Bounds on the lowest ²A₁ and ⁴A₁ levels of LiHeH₂⁴⁺ (triangle with a long tail, R = 1.25 bohr)

Three electrons move in the continuum around fixed nuclei: H(1), H(2) and Li form an equilateral triangle of side R, and He is a distance 2R beyond Li, on the line from the triangle's centre, where R = 1.25. In atomic units Ĥ = h₁ + h₂ + h₃ + 1/r₁₂ + 1/r₁₃ + 1/r₂₃, with h = −∇²/2 − 1/r_H(1) − 1/r_H(2) − 3/r_Li − 2/r_He. Energies omit the nuclear repulsion, 1/1.25 + 2·3/1.25 + 6/2.5 + 2·2/3.637 ≈ 9.100. The point group is C2v, with H(1) at (0, 0.63, −1.49), H(2) at (0, −0.63, −1.49), Li at (0, 0, −0.40) and He at (0, 0, 2.10). In each of the sectors ²A₁ (totally symmetric) and ⁴A₁, the levels are E₀ ≤ E₁ ≤ …, with each multiplet counted once. Enclose E₀.

Bounds are rounded outwards (lower ones and ρ down, upper ones up). Percentage gaps come from the printed numbers.

The simplest bound unites the centres. With the hydrogen-like g_A = −∇²/2 − 7/r_A, h = (1/7)g_H(1) + (1/7)g_H(2) + (3/7)g_Li + (2/7)g_He, so dropping the repulsion and filling each g's shells gives at least −55.125 for doublets (1s² 2s) and −36.75 for quartets (1s 2s 2p). The states of h below −1.37 are counted by the eigenvalues above 1 of its Birman–Schwinger kernel. Expanding that in 1540 Sturmians, with a bound on the rest, shows that eigenvalue number 21 is at most 0.981, so there are only 20: 10×a₁ + 4×b₂ + 4×b₁ + 2×a₂. Gaussian orbitals |i⟩ approximate those, and 3×b₂ + 3×b₁ + 7×a₁ + a₂ more allow for correlation. Bounds on their residuals prove h ≥ Σ eᵢ|i⟩⟨i| − 1.37(1 − P), where P projects on all 34. These are the main ones used below, with their radius about the centre of charge, their mean inverse distance from each kind of centre (which shows where they sit) and their e:

orbital | √⟨r²⟩ | ⟨1/r_H(1)⟩ | ⟨1/r_Li⟩ | ⟨1/r_He⟩ | e
1a₁ | 0.736 | 0.83 | 2.98 | 0.39 | −6.924
2a₁ | 1.81 | 0.76 | 0.74 | 1.04 | −3.888
3a₁ | 1.96 | 0.76 | 0.76 | 1.16 | −3.744
1b₂ | 1.56 | 0.90 | 0.91 | 0.34 | −3.306
1b₁ | 1.5 | 0.66 | 0.92 | 0.36 | −3.073
4a₁ | 1.7 | 0.48 | 0.89 | 0.72 | −2.840
5a₁ | 2.3 | 0.58 | 0.60 | 0.42 | −2.083
1a₂ | 2.3 | 0.48 | 0.53 | 0.32 | −1.911

Without repulsion a configuration has its bare energy, the sum of its e. Bazley's projection restores part of the repulsion: by Cauchy–Schwarz, 1/r₁₂ is at least the operator that is (Q r₁₂ Q)⁻¹ on a set Q of orbital pairs and 0 elsewhere. One use of it is to split Ĥ into pairs, as half the sum of hᵢ + hⱼ + 2/rᵢⱼ. Each term is then above −9.909 (³A₁) as a triplet and −10.867 (¹A₁) as a singlet. That gives (3/4)(−9.909 − 10.867) ≥ −15.582 for doublets, which have on average 3/2 pairs of each kind, and (3/2)(−9.909) ≥ −14.864 for quartets, whose three pairs are all triplets. With the three projected repulsions kept together, a state with an electron outside P is only known to lie above the other two electrons' bound plus that electron's −1.37. That is a ceiling on the bounds, at −12.267 − 1.37 = −13.637 for doublets and −10.324 − 1.37 = −11.694 for quartets. With all pairs in Q, the sectors with the lowest bounds are:

sector | lowest configuration | bare | configurations | E₀ ≥
²A₁ | (1a₁)² 2a₁ | −6.924 − 6.924 − 3.888 = −17.736 | 3745 | −15.256
²B₂ | (1a₁)² 1b₂ | −6.924 − 6.924 − 3.306 = −17.154 | 3255 | −14.109
²B₁ | (1a₁)² 1b₁ | −6.924 − 6.924 − 3.073 = −16.921 | 3255 | −13.929
²A₂ | (1a₁)² 1a₂ | −6.924 − 6.924 − 1.911 = −15.759 | 2835 | ceiling
⁴A₁ | 1a₁ 2a₁ 3a₁ | −6.924 − 3.888 − 3.744 = −14.556 | 1592 | −13.060
⁴B₂ | 1a₁ 2a₁ 1b₂ | −6.924 − 3.888 − 3.306 = −14.118 | 1512 | −12.537
⁴B₁ | 1a₁ 2a₁ 1b₁ | −6.924 − 3.888 − 3.073 = −13.885 | 1512 | −12.290
⁴A₂ | 1a₁ 1b₂ 1b₁ | −6.924 − 3.306 − 3.073 = −13.303 | 1368 | ceiling

The next bare energies in ²A₁ are (1a₁)² 3a₁ at −17.592, (1a₁)² 4a₁ at −16.688 and (1a₁)² 5a₁ at −15.931. The next bare energies in ⁴A₁ are 1a₁ 2a₁ 4a₁ at −13.652, 1a₁ 3a₁ 4a₁ at −13.508 and 1a₁ 2a₁ 5a₁ at −12.895. With Q limited to pairs of the lowest orbitals (33 s in all), the ceiling and the first two levels' bounds are:

orbitals | ²A₁ ceiling | E₀ ≥ | E₁ ≥ | ⁴A₁ ceiling | E₀ ≥ | E₁ ≥
2 | −13.850 | −16.225 | −15.321 | −12.039 | −14.031 | −13.510
3 | −13.824 | −15.465 | −15.295 | −11.714 | −13.185 | −13.149
4 | −13.820 | −15.461 | −15.291 | −11.714 | −13.185 | −13.149
6 | −13.783 | −15.418 | −14.772 | −11.706 | −13.136 | −12.420
9 | −13.782 | −15.410 | −14.764 | −11.702 | −13.125 | −12.254
13 | −13.775 | −15.403 | −14.734 | −11.701 | −13.109 | −12.149
20 | −13.762 | −15.388 | −14.718 | −11.700 | −13.105 | −12.126
27 | −13.733 | −15.354 | −14.658 | −11.696 | −13.082 | −12.110
34 | −13.637 | −15.256 | −14.533 | −11.694 | −13.060 | −12.078

For a normalized ψ of K symmetrized correlated Gaussians, λ = ⟨Ĥ⟩ is an upper bound and r = (Ĥ − λ)ψ is the residual. If λ < ρ ≤ E₁, then (Ĥ − E₀)(Ĥ − ρ) ≥ 0, which gives Temple's E₀ ≥ λ − ‖r‖²/(ρ − λ). Even with half its kinetic energy, h is certified to stay above −13.1. So with T the electrons' kinetic energy and any s > 0, Ĥ + c ≥ (T + s)/2 for c = 39.3 + s/2. Dividing the product by Ĥ + c discounts the residual's short wavelengths, and gives the weighted bound E₀ ≥ λ − μ(ρ + c)/(ρ − λ) for a certified μ ≥ 2⟨r|(T + s)⁻¹|r⟩. Both norms are rounded up far enough to cover the rounding of λ.

²A₁ has ρ = −14.533, s = 10 and c = 44.3:

K | λ | ‖r‖² | μ | Temple's bound | weighted bound | seconds
2 | −14.598 | 40.1 | 0.626 | −631.6 | −301.278 | 0.1
4 | −14.930 | 29.9 | 0.263 | −90.3 | −34.650 | 0.3
8 | −15.041 | 24.0 | 0.128 | −62.3 | −22.542 | 0.6
16 | −15.093 | 14.2 | 0.0372 | −40.5 | −17.071 | 1.6
32 | −15.109 | 8.62 | 0.0127 | −30.1 | −15.766 | 5.3
64 | −15.114 | 4.11 | 0.00316 | −22.19 | −15.276 | 23
128 | −15.1160 | 2.39 | 0.000670 | −19.22 | −15.1503 | 91

In the last row ρ − λ = 0.5830, so the weighted bound subtracts 0.000670·29.767/0.5830 ≤ 0.0343.

⁴A₁ has ρ = −12.078, s = 10 and c = 44.3:

K | λ | ‖r‖² | μ | Temple's bound | weighted bound | seconds
2 | −12.477 | 30.6 | 0.587 | −89.2 | −59.882 | 0.2
4 | −12.794 | 23.4 | 0.259 | −45.5 | −24.450 | 0.4
8 | −12.935 | 21.5 | 0.144 | −38.1 | −18.350 | 0.7
16 | −13.001 | 12.4 | 0.0557 | −26.5 | −14.946 | 2.4
32 | −13.026 | 8.28 | 0.0174 | −21.77 | −13.618 | 7.0
64 | −13.035 | 4.32 | 0.00448 | −17.55 | −13.186 | 25
128 | −13.0368 | 2.25 | 0.000942 | −15.39 | −13.0685 | 88

In the last row ρ − λ = 0.9588, so the weighted bound subtracts 0.000942·32.222/0.9588 ≤ 0.0317.

Here are the lower bounds together. In brackets is each one's gap to the best upper bound, relative to the ionization energy (the ion's ground energy, from a separate trial function, less this level's upper bound: −12.131 + 15.116 = 2.985 for ²A₁) and the mean electron repulsion (1.450 for ⁴A₁).

method | ²A₁ | ⁴A₁
united centres | −55.125 (1340%) | −36.75 (1635%)
bare | −17.736 (88%) | −14.556 (105%)
pairs | −15.582 (16%) | −14.864 (126%)
Bazley, 34 orbitals | −15.256 (4.7%) | −13.060 (1.6%)
Temple | −19.22 (137%) | −15.39 (162%)
weighted | −15.1503 (1.1%) | −13.0685 (2.2%)
E₀ ∈ | [−15.1503, −15.1160] | [−13.060, −13.0368]

⁴A₁ − ²A₁ is in [2.0560, 2.1135], and the first row whose bound on ⁴A₁ proves that order is "bare". Adding at least 9.099 for the centres puts ²A₁ above −6.052, at least 3.170 above separated ground-state Li⁺ + He⁺ + H⁺ + H⁺ (at most −(3 − 5/16)² − 2 ≤ −9.222, by a screened 1s² trial function). Adding at least 9.099 for the centres puts ⁴A₁ above −3.961, at least 3.039 above separated ground-state Li²⁺ + He⁺ + H + H⁺ (−9/2 − 2 − 1/2 = −7). The lowest doublet is ²A₁, as the same methods give ²B₂ ≥ −14.109, ²B₁ ≥ −13.929 and at least −13.637 in every other sector. The lowest quartet is ⁴A₁, as the same methods give ⁴B₂ ≥ −12.537, ⁴B₁ ≥ −12.290 and at least −11.694 in every other sector. The last trial functions have these means, which are not bounds (Σ runs over the electrons or their pairs, and equivalent centres are averaged):

state | kinetic energy | r₁₂ | Σ1/rᵢⱼ | Σ1/r_H(1) | Σ1/r_Li | Σ1/r_He
²A₁ | 9.197 | 2.06 | 2.353 | 1.999 | 5.723 | 2.750
⁴A₁ | 8.404 | 2.58 | 1.450 | 2.306 | 4.319 | 2.660